The spin of four strongly repelling electrons on a seven-dot piece of the triangular lattice

The dots, with one orbital each, lie on a triangular grid:

 1   2
   3   4   5
         6   7

The 10 nearest-neighbour bonds are 1–2–…–7, 1–3, 2–4, 4–6 and 5–7. The Hamiltonian is H = −t Σ hᵢⱼ + U Σ nᵢ↑nᵢ↓, where hᵢⱼ = Σσ (c†ᵢσ cⱼσ + h.c.) hops along a bond. Here t = −1, so energies are in units of |t|.

This finite Hubbard model holds four electrons, and E(S) is its lowest energy with total spin S. Which spin does the ground state have at large U, and from which U on can that be proved?

Each U that suffices for the proof is rounded up, and any U up to which a trial state wins is rounded down. Ratios come from the printed numbers.

The one-electron levels are −2, −1 (three times), 0, 2 and 3. The fully polarized state fills the lowest four, for an energy of −5.0000 at any U. Let T be the hopping, P project on states with no doubly occupied dot, and Q = 1 − P. At U = ∞ only PTP is left.

S | multiplets in P | in Q | lowest of T | lowest of PTP
0 | 70 | 126 | −6.0000 | −4.9105
1 | 105 | 105 | −6.0000 | −4.9433
2 | 35 | 0 | −5.0000 | −5.0000

The quintet wins at U = ∞, and since that state feels no repulsion, its energy E* ≈ −5.0000 is an upper bound at every U. For another spin, let γ be the height of PTP above E*, and κ the depth of T below E*, so that Q(H − E*)Q ≥ U − κ. With B = QTP, the Schur complement shows that this spin lies above E* once U > κ + ‖B(PTP − E*)⁻¹B†‖, and more crudely once U > κ + ‖B‖²/γ. For S = 1 the crude value is about 1.0000 + 13.91/0.0567. Keeping all of QHQ gives the exact U at which the spin passes E*. Each value is rounded up and verified (0.1 s in all), and covers every larger U.

S | κ | γ | ‖B‖² | U that suffices: crude | with the resolvent | with all of QHQ
0 | 1.0000 | 0.0895 | 21.02 | 236 | 23.6 | 19.5
1 | 1.0000 | 0.0567 | 13.91 | 247 | 23.8 | 19.8

So the ground state is a quintet for every U ≥ 19.8. The crude test asks for 12 times that, and the resolvent for 1.20 times. A trial state with S = 1 beats E* at U = 19.7 and below. Uncertified values of E(S) − E*, for the spins that depend on U, are:

U | S = 0 | S = 1
0.5 | −0.815 | −0.808
1 | −0.673 | −0.650
2 | −0.476 | −0.428
5 | −0.213 | −0.162
10 | −0.077 | −0.054
20 | 0.002 | 0.001
50 | 0.054 | 0.034

Other electron numbers N < 7 go the same way. Near ties at U = ∞ are left undecided.

N | E* | other S | κ | γ | ‖B‖² | U with the resolvent | with all of QHQ
2 | −3.2486 (S = 0) | 1 | −0.2486 | 0.2486 | 0.00 | 0 | 0
3 | −4.0955 (S = 1/2) | 3/2 | −0.0955 | 0.0955 | 0.00 | 0 | 0
5 | −5.0000 (S = 5/2) | 1/2 | 2.0000 | 0.1595 | 21.81 | 19.3 | 15.4
5 | the same | 3/2 | 2.0000 | 0.0765 | 13.55 | 19.1 | 15.2
6 | −3.000 (S = 0, 1, 2 or 3, within 0.01) | – | – | – | – | – | –